Effective mass along ∇x from the ground state's density, in a hexagonal lattice with plane group p31m

In the infinite continuum, H = −∇² + (∇²√ρ)/√ρ has ground state √ρ, where

ρ = 1 − 0.15 C₁ − 0.15 C₂
C₁ = sin(2x − y) − sin(x − 2y) − sin(x + y)
C₂ = sin(3x − 2y) + sin(3x − y) − sin(2x − 3y) − sin(2x + y) − sin(x − 3y) − sin(x + 2y)

The coordinates are the phases of the reciprocal basis vectors, in which ∇² = ∂x² + ∂x∂y + ∂y². For small k along ∇x the lowest band is φ|k|². Bound φ = m/m*, which is also a mean-field condensate's superfluid fraction at this density.

Bounds are rounded outwards (lower ones down, upper ones up). Percentages come from the printed numbers.

For periodic u, the state √ρ exp(iκ(x + u)) has energy κ²J, where J = ⟨ρ|∇(x + u)|²⟩ is a mean over the cell. The best u is exact to order κ², so φ = min J. Subdividing the cell proves 0.08 ≤ ρ ≤ 1.92, so φ ≥ 0.08. By Cauchy–Schwarz, any conserved current also gives a lower bound. A uniform one gives φ ≥ 1/⟨1/ρ⟩ ≥ 0.81. At fixed x, ρ averages to 1, so no u(x) improves on φ ≤ 1.

Any u has a residual r = ∇·ρ∇(x + u), and correcting it would lower J by exactly ⟨r (−∇·ρ∇)⁻¹ r⟩. Replacing ρ there by its extremes puts the minimum between J − R/0.08 and J − R/1.92, where R = ⟨r (−∇²)⁻¹ r⟩. These 32 waves are needed, with −∇²f = tf:

wave | t | mean square
f₁ = cos(2x − y) − cos(x + y) | 3 | 1
f₂ = cos(3x − y) − cos(2x + y) | 7 | 1
f₃ = cos(3x − 2y) − cos(x + 2y) | 7 | 1
f₄ = cos(2x − 3y) − cos(x − 3y) | 7 | 1
f₅ = sin x | 1 | 1/2
f₆ = sin y + sin(x − y) | 1 | 1
f₇ = sin(2x − y) + sin(x + y) | 3 | 1
f₈ = sin 2x | 4 | 1/2
f₉ = sin 2y + sin(2x − 2y) | 4 | 1
f₁₀ = sin(3x − y) + sin(2x + y) | 7 | 1
f₁₁ = sin(3x − 2y) + sin(x + 2y) | 7 | 1
f₁₂ = sin(2x − 3y) − sin(x − 3y) | 7 | 1
f₁₃ = sin 3x | 9 | 1/2
f₁₄ = sin 3y + sin(3x − 3y) | 9 | 1
f₁₅ = sin(4x − 2y) + sin(2x + 2y) | 12 | 1
f₁₆ = sin(4x − y) + sin(3x + y) | 13 | 1
f₁₇ = sin(4x − 3y) + sin(x + 3y) | 13 | 1
f₁₈ = sin(3x − 4y) − sin(x − 4y) | 13 | 1
f₁₉ = sin 4x | 16 | 1/2
f₂₀ = sin 4y + sin(4x − 4y) | 16 | 1
f₂₁ = sin(5x − 2y) + sin(3x + 2y) | 19 | 1
f₂₂ = sin(5x − 3y) + sin(2x + 3y) | 19 | 1
f₂₃ = sin(3x − 5y) − sin(2x − 5y) | 19 | 1
f₂₄ = sin(5x − y) + sin(4x + y) | 21 | 1
f₂₅ = sin(5x − 4y) + sin(x + 4y) | 21 | 1
f₂₆ = sin(4x − 5y) − sin(x − 5y) | 21 | 1
f₂₇ = sin 5x | 25 | 1/2
f₂₈ = sin 5y + sin(5x − 5y) | 25 | 1
f₂₉ = sin(6x − 3y) + sin(3x + 3y) | 27 | 1
f₃₀ = sin(6x − 2y) + sin(4x + 2y) | 28 | 1
f₃₁ = sin(6x − 4y) + sin(2x + 4y) | 28 | 1
f₃₂ = sin(4x − 6y) − sin(2x − 6y) | 28 | 1

∇x·∇C₁ = 1.5 f₁ and ∇x·∇C₂ = 2.5 f₂ + 2 f₃ − 0.5 f₄. So u = 0 has r = −0.225 f₁ − 0.375 f₂ − 0.3 f₃ + 0.075 f₄ and R = 0.225²×1/3 + 0.375²×1/7 + 0.3²×1/7 + 0.075²×1/7 ≈ 0.05063, giving 0.367 ≤ φ ≤ 0.974, which gains nothing from below. Next vary u in f₁, f₂, f₃ and f₄.

−∇·(C₁∇f₁) = (3/4) f₇ − (9/2) f₁₃ − (9/4) f₁₄ + 3 f₁₅
−∇·(C₂∇f₁) = −(3/2) f₅ − (3/4) f₆ + (3/4) f₁₁ − (3/4) f₁₂ − (9/4) f₁₆ − (9/4) f₁₈ − 6 f₁₉ − 3 f₂₀ + (15/4) f₂₁ + (15/4) f₂₂
−∇·(C₁∇f₂) = −(5/2) f₅ + 2 f₉ + (11/4) f₁₀ − (17/4) f₁₇ − 10 f₁₉ + (23/4) f₂₁
−∇·(C₂∇f₂) = −(1/4) f₆ + (7/4) f₁₁ + (7/4) f₁₂ + 3 f₁₅ − 4 f₂₀ − (21/4) f₂₄ − (21/4) f₂₅ − (25/2) f₂₇ + (27/4) f₂₉ + 7 f₃₀
−∇·(C₁∇f₃) = −(5/4) f₆ + 4 f₈ + (11/4) f₁₂ − (17/4) f₁₆ − 5 f₂₀ + (23/4) f₂₂
−∇·(C₂∇f₃) = (1/4) f₆ + (3/4) f₇ + (7/4) f₁₀ − (7/4) f₁₂ − 8 f₁₉ − (21/4) f₂₄ − (21/4) f₂₆ − (25/4) f₂₈ + (27/4) f₂₉ + 7 f₃₁
−∇·(C₁∇f₄) = (5/4) f₆ + 2 f₉ − (11/4) f₁₁ − (17/4) f₁₈ + 5 f₂₀ − (23/4) f₂₃
−∇·(C₂∇f₄) = (1/2) f₅ + (3/4) f₇ − (7/4) f₁₀ + (7/4) f₁₁ − 3 f₁₅ − 4 f₂₀ + (21/4) f₂₅ − (21/4) f₂₆ + (25/4) f₂₈ − 7 f₃₂

With coefficients c₁, c₂, c₃ and c₄, J = 1 + 0.45 c₁ + 0.75 c₂ + 0.6 c₃ − 0.15 c₄ + 3 c₁² + 7 c₂² + 7 c₃² + 7 c₄². Near its minimum, u = −0.075 f₁ − 0.054 f₂ − 0.043 f₃ + 0.011 f₄ has J ≈ 0.9494 and
r = 0.003 f₂ + 0.001 f₃ − 0.002 f₄ + 0.03795 f₅ + 0.018975 f₆ − 0.0120375 f₇ − 0.0258 f₈ − 0.0129 f₉ − 0.03645 f₁₀ − 0.0242625 f₁₁ − 0.0121875 f₁₂ + 0.050625 f₁₃ + 0.0253125 f₁₄ − 0.063 f₁₅ + 0.052725 f₁₆ + 0.034425 f₁₇ + 0.0183 f₁₈ + 0.2001 f₁₉ + 0.10005 f₂₀ − 0.0887625 f₂₁ − 0.079275 f₂₂ − 0.0094875 f₂₃ + 0.0763875 f₂₄ + 0.0511875 f₂₅ + 0.0252 f₂₆ + 0.10125 f₂₇ + 0.050625 f₂₈ − 0.0982125 f₂₉ − 0.0567 f₃₀ − 0.04515 f₃₁ − 0.01155 f₃₂.
Then R ≈ 0.00634 (its largest parts being 20% from f₁₉, 11% from f₅ and 9.9% from f₂₀), so 0.870 ≤ φ ≤ 0.947. The best u has the symmetry of ∇x·∇ρ, and all such waves up to a cutoff give:

symmetrized waves in u | J ≤ | φ ≥ | φ ≤ | width/(1 − φ) | time
14 with t ≤ 7 | 0.948 | 0.884 | 0.946 | 103% | 0.9 ms
34 with t ≤ 19 | 0.944 | 0.917 | 0.943 | 43% | 1 ms
78 with t ≤ 43 | 0.9407 | 0.9363 | 0.9405 | 7.0% | 1 ms
175 with t ≤ 97 | 0.94001 | 0.93939 | 0.93998 | 0.98% | 2 ms
376 with t ≤ 211 | 0.939898 | 0.939854 | 0.939896 | 0.070% | 6 ms

So 1.063947 ≤ m*/m ≤ 1.063996. Second order in ρ − 1 gives 1 − 0.05063, which is provably too high, by about 16% of 1 − φ.

Changing the modulation gives:

ρ | second order | certified φ
1 − 0.075 C₁ − 0.075 C₂ | 0.9873 | [0.9869, 0.9870]
1 − 0.15 C₂ | 0.9663 | [0.9644, 0.9645]
1 − 0.15 C₁ | 0.9831 | [0.9827, 0.9828]